Delsarte–Yudin bounds for 35 particles on a circle with the flat-topped repulsion exp(−(r/1.2)⁸)

N = 35 classical particles lie on the unit circle in ℝ², and r is the chord between two. The energy E sums exp(−(r/1.2)⁸) over all 595 pairs, and E₀ is its minimum. Particles may coincide.

Bounds are rounded outwards (lower ones down, upper ones up). Gaps and the slack on the trial come from the printed bounds, and shares of the slack are rounded so that they add up.

Write exp(−(r/1.2)⁸) as f(t), with t = x·y = 1 − r²/2. For a pair at the angle θ put P_k(t) = cos kθ. By the addition theorem, each structure factor S_k = 1 + (2/35) Σ_pairs P_k(t) is a sum of squares. For h = Σ c_k P_k,
E = 612.5 c₀ − 17.5 h(1) + Σ_pairs (f − h) + 17.5 Σ_(k≥1) c_k S_k,
so E₀ ≥ 612.5 c₀ − 17.5 h(1) if h ≤ f and c₁, c₂, … ≥ 0. Numerically f = 0.384 + 0.583 P₁ + 0.194 P₂ − 0.0839 P₃ − 0.114 P₄ − 0.0140 P₅ + 0.0451 P₆ + … The negative P₃ term rules out h = f.

Linear programs find h, and interval arithmetic proves h ≤ f. The dual optimum (uncertified) gives a particle w partners at each contact point t, and its first negative S_k shows the least degree worth trying next.
degree | t (w) with w ≥ 0.01 | f(t) | lower bound | next S_k ≤ −0.002 (k ≤ 35) | seconds
1 | −0.029 (34) | 0.015 | 9 | S₂ = −33 | 0.05
2 | −1 (9.1), 0.036 (17.5), 1 (7.4) | <10⁻¹², 0.04, 1 | 142.23 | S₃ = −2.5 | 0.01
3 | −1 (8.8), 0 (17.5), 1 (7.8) | <10⁻¹², 0.024, 1 | 143.038 | – | 0.03

The best of 300 descents puts the particles on 4 sites, to within r = 0.02: 3 sites holding 9 and 1 site holding 8. Pairs of sites lie at t = −1 (×1), −1.000 (×1), −0.005 (×2), 0.005 (×2). Its S_k start 0.024, 0.029, 0.046, 35, 0.0088, 0.028. Its verified energy gives 143.038 ≤ E₀ ≤ 143.392. Random positions average 228.77, so the correlation energy (the amount that the upper bound saves) is 85.38. Relative to the correlation energy, the gap is 157% at degree 1, 1.4% at 2 and 0.41% at 3.

A short certificate is exactly
h = 0.26209 + 0.4651 P₁ + 0.2379 P₂ + 0.0349 P₃,
with h ≤ f proved on 19 subintervals. It has h(1) = 0.99999 against f(1) = 1, so E₀ ≥ 143.030. Its slack on the trial is 0.362. From unrounded values, the S_k supply 94.1% of that, including S₁ (53.4%), S₂ (32.9%) and S₃ (7.8%). The table shares out the rest, assigning the trial's pairs to the nearest local minimum of f − h.
t | P₁, P₂, P₃ | f | h | pairs | share of slack
−1 | −1, 1, −1 | <10⁻¹² | −0.00001 | 153 | 0.6%
3×10⁻⁵ | 3×10⁻⁵, −1, −9×10⁻⁵ | 0.02422 | 0.02420 | 306 | 4.9%
1 | 1, 1, 1 | 1.00000 | 0.99999 | 136 | 0.4%

The same h gives E₀ ≥ 0.131045N² − 0.499995N for every N.
N | lower | trial's sites × occupancy | upper
33 | 126.208 | 1×9 + 3×8 | 126.571
34 | 134.488 | 2×9 + 2×8 | 134.966
35 | 143.030 | 3×9 + 1×8 | 143.392
36 | 151.83450 | 4×9 | 151.84327
37 | 160.900 | 1×10 + 3×9 | 161.265

Must particles come close? If all pairs have r ≥ r₀, h ≤ f is only needed there, and degree 35 gives E ≥ 143.270 for r₀ = 0.02 and E ≥ 144.48 for r₀ = 0.05. The last exceeds the upper bound, so every ground state has a pair with r < 0.05.